Weighted clusters for the spin-1 bilinear-biquadratic model on the stacked square-octagon lattice, J = (1, 1, 1), b = 1.5

Spins 1 sit on the infinite stacked square-octagon lattice (identical layers directly above each other). Its 3D cell has four sites (A1 to A4), and A4(0,−1,0) is A4 shifted by (0,−1,0) cells. Each cell's ten bonds form three symmetry classes:
class 1, J₁ = 1: A1–A2, A1–A3, A2–A4, A3–A4 (in a layer, making squares)
class 2, J₂ = 1: A1–A4(0,−1,0), A2–A3(1,0,0) (in a layer, making dimers)
class 3, J₃ = 1: A1–A1(0,0,1), A2–A2(0,0,1), A3–A3(0,0,1), A4–A4(0,0,1) (between layers, making chains)
H = Σ J [Sᵢ·Sⱼ + b (Sᵢ·Sⱼ)²] counts each bond once, with b = 1.5 and ħ = 1. Bound the ground-state energy per site, e.

Bounds are rounded outwards (lower ones down, upper ones up), and a tiny safety margin can shift even round values. Unless stated otherwise, gaps and percentages come from the printed numbers.

Let c₁, c₂, c₃ be the means of ⟨S·S⟩ over each class and q₁, q₂, q₃ those of ⟨(S·S)²⟩ over each class. Then e = c₁ + 0.5 c₂ + c₃ + 1.5 q₁ + 0.75 q₂ + 1.5 q₃. One bond has S·S = −2, −1, 1 at total spin 0, 1, 2, with levels 4, 0.5, 2.5. Term by term, e ≥ (5/2) × 0.5 = 1.2500.

Any state bounds e from above. These repeat a unit along the given cell vectors, perhaps with commuting or disjoint gates on top, so that interval arithmetic can evaluate them on the infinite lattice.
optimized unit | repeated by | e ≤
eight unentangled spins | (1,0,1) (0,1,1) (0,0,2) | 3.75 + 10⁻⁶
one 8-site cluster | (1,0,0) (0,1,1) (0,0,2) | 3.5011
one 8-site cluster joined by two 3-site and one 2-site gate | (1,0,0) (0,1,1) (0,0,2) | 3.4317

For Anderson's cluster bound, spread one cell's total couplings, 4 for c₁, 2 for c₂, 4 for c₃, 6 for q₁, 3 for q₂ and 6 for q₃, over the matching terms in a cluster, to make an operator W. Averaged over its symmetry copies, ⟨W⟩ = 4e in the ground state, so e ≥ λ/4 for its lowest eigenvalue λ. The weights can be tuned, and other terms added with weights that cancel over equivalent places, since neither changes that average. These are five of 24 clusters tried with tuned weights, each the best trade-off of bound and simplicity in its size range, except IV, picked as a weaker contrast:
I, A1 with four of its five neighbours: A1, A4(0,−1,0), A2, A1(0,0,1), A1(0,0,−1)
II, A1 with its five neighbours: A1, A4(0,−1,0), A2, A3, A1(0,0,1), A1(0,0,−1)
III, A1 with its five neighbours and two further sites: A1, A4(0,−1,0), A2, A3, A1(0,0,1), A1(0,0,−1), A1(0,0,2), A1(0,0,−2)
IV, a hexagon with two of its 14 neighbours: A1, A2, A4, A4(0,0,1), A3(0,0,1), A1(0,0,1), A3(1,0,0), A2(−1,0,1)
V, a class-3 bond with six of its eight neighbours and two further sites: A1, A1(0,0,1), A4(0,−1,0), A4(0,−1,1), A2, A3, A2(0,0,1), A3(0,0,1), A4, A4(0,0,1)

The table has certified lower bounds on e, with the number of free weights in brackets. The gap is from a row's best bound to the best trial state's energy, relative to 1.5683, that state's depth below the infinite-temperature energy 5.
cluster | sites | bonds by class | equal weights | tuned weights | added pair terms | added four-site terms | gap | seconds
I | 5 | 1+1+2 | 2.2499 | none free | none free | none free | 75% | <0.1
II | 6 | 2+1+2 | 2.7779 | none free | none free | none free | 42% | <0.1
III | 8 | 2+1+4 | 2.4077 | 2.7779 (2) | 2.7865 (4) | none free | 41% | 0.6
IV | 8 | 4+2+2 | 2.0972 | none free | 2.1167 (2) | none free | 84% | 0.3
V | 10 | 8+2+5 | 2.7265 | 2.8505 (8) | 2.8571 (14) | not run | 37% | 15
On V, tuned weights close 18% of the gap from 2.7265 and added pair terms 0.94%. The 6 sites of II beat the 8 of IV by 0.6612.

Number the sites of V from 1 to 10. Each row's terms share its weight evenly.
for | terms | equal weight | mean in a ground state of that W | tuned weight
c₁ | 1–5, 1–6, 2–7, 2–8 | 2 | −0.424 | 2.6
c₁ | 5–9, 6–9, 7–10, 8–10 | 2 | −0.202 | 1.4
c₂ | 1–3, 2–4 | 2 | −0.870 | 2
c₃ | 1–2 | 0.8 | −0.0004 | 1.9
c₃ | 3–4 | 0.8 | −0.455 | 0.8
c₃ | 5–7, 6–8 | 1.6 | −0.764 | 1
c₃ | 9–10 | 0.8 | −0.846 | 0.3
q₁ | 1–5, 1–6, 2–7, 2–8 | 3 | 1.086 | 4.1
q₁ | 5–9, 6–9, 7–10, 8–10 | 3 | 1.142 | 1.9
q₂ | 1–3, 2–4 | 3 | 1.012 | 3
q₃ | 1–2 | 1.2 | 1.252 | 2.6
q₃ | 3–4 | 1.2 | 1.072 | 1.3
q₃ | 5–7, 6–8 | 2.4 | 1.019 | 1.6
q₃ | 9–10 | 1.2 | 1.009 | 0.5
Equal weights let c₃ be −0.846 on 9–10 but −0.0004 on the equivalent 1–2. Tuning gives these two terms the weights 0.30 and 1.9, and both means become −0.517 in a mixture of the tuned W's lowest states. For total Sᶻ = 0, 1, 2, 3, 4, W's lowest levels are 11.3978, 11.3978, 11.4633, 11.7773, 12.0057, and no other sector goes below the least of them. With these rounded weights, interval Cholesky factorization proves W ≥ 11.3977, so e ≥ 2.8494. The table's 2.8505 comes from a separate certificate, with the weights tuned to seven decimals.

That optimum still tells apart operators that the lattice makes equivalent. Added terms equalize the sets (a), (b) and (c) in turn, each the best of up to four tried, using three of the six further free weights.
set | added terms | mean just before its turn | weight
(a) | S·S on 1–7, 1–8, 2–5, 2–6 | −0.064 | 0.22
(a) | S·S on 5–10, 6–10, 7–9, 8–9 | −0.165 | −0.22
(b) | (S·S)² on 1–7, 1–8, 2–5, 2–6 | 1.445 | 0.27
(b) | (S·S)² on 5–10, 6–10, 7–9, 8–9 | 1.403 | −0.27
(c) | (S·S)² on 1–9, 2–10 | 1.406 | −0.07
(c) | (S·S)² on 5–6, 7–8 | 1.565 | 0.07
The 14 earlier weights are now 2.48, 1.52, 2, 1.81, 0.8, 1.06, 0.33, 4.02, 1.98, 3, 2.64, 1.26, 1.58, 0.52. With this rounding, W ≥ 11.4252, so e ≥ 2.8563, a gain of 0.0069. With unrounded weights, the three steps bring 53%, 24% and 23% of the gain. The table's 2.8571 comes from a separate certificate, with all 14 free weights tuned to seven decimals.

The best lower bound is the table's entry for V with added pair terms, whose certificate isn't printed. So 2.8571 ≤ e ≤ 3.4317, which is 0.3183 to 0.8929 below the unentangled state's 3.75. Diagonalizing 12 sites with periods (1,0,0) (0,1,1) (0,0,3) gives an uncertified 3.0278.
uncertified mean | optimum of cluster V | best trial state | difference × coefficient in e
c₁ | −0.3885 | −0.3149 | 0.0736
c₂ | −0.5602 | −0.1085 | 0.2259
c₃ | −0.4956 | −0.1705 | 0.3251
q₁ | 1.0884 | 1.0387 | −0.0746
q₂ | 1.0600 | 1.0613 | 0.0010
q₃ | 1.0624 | 1.0782 | 0.0237
The last column adds up to 0.5747, which differs from cluster V's gap of 0.5746 owing to rounding.

Reusing cluster II, without added terms, at other values of b gives these bounds, beside some of its uncertified means:
b | e ≥ | q₁ | q₂ | q₃
0 | −3.0001 | 2.22 | 2.22 | 2.22
0.5 | −0.3252 | 2.03 | 2.03 | 2.03
1 | 1.4999 | 1.13 | 1.14 | 1.13
2 | 4.0419 | 1.01 | 1.01 | 1.01
2.5 | 5.3003 | 1.01 | 1.01 | 1.01
3.5 | 7.8098 | 1.00 | 1.00 | 1.00
Used as a trial state at another b, the original ground state has energy e + (q₁ + 0.5 q₂ + q₃)(b − 1.5), which can't be below that row's bound. Since e ≤ 3.4317, b = 0.5 gives q₁ + 0.5 q₂ + q₃ ≤ (−0.3252 − 3.4317)/(−1) ≤ 3.757.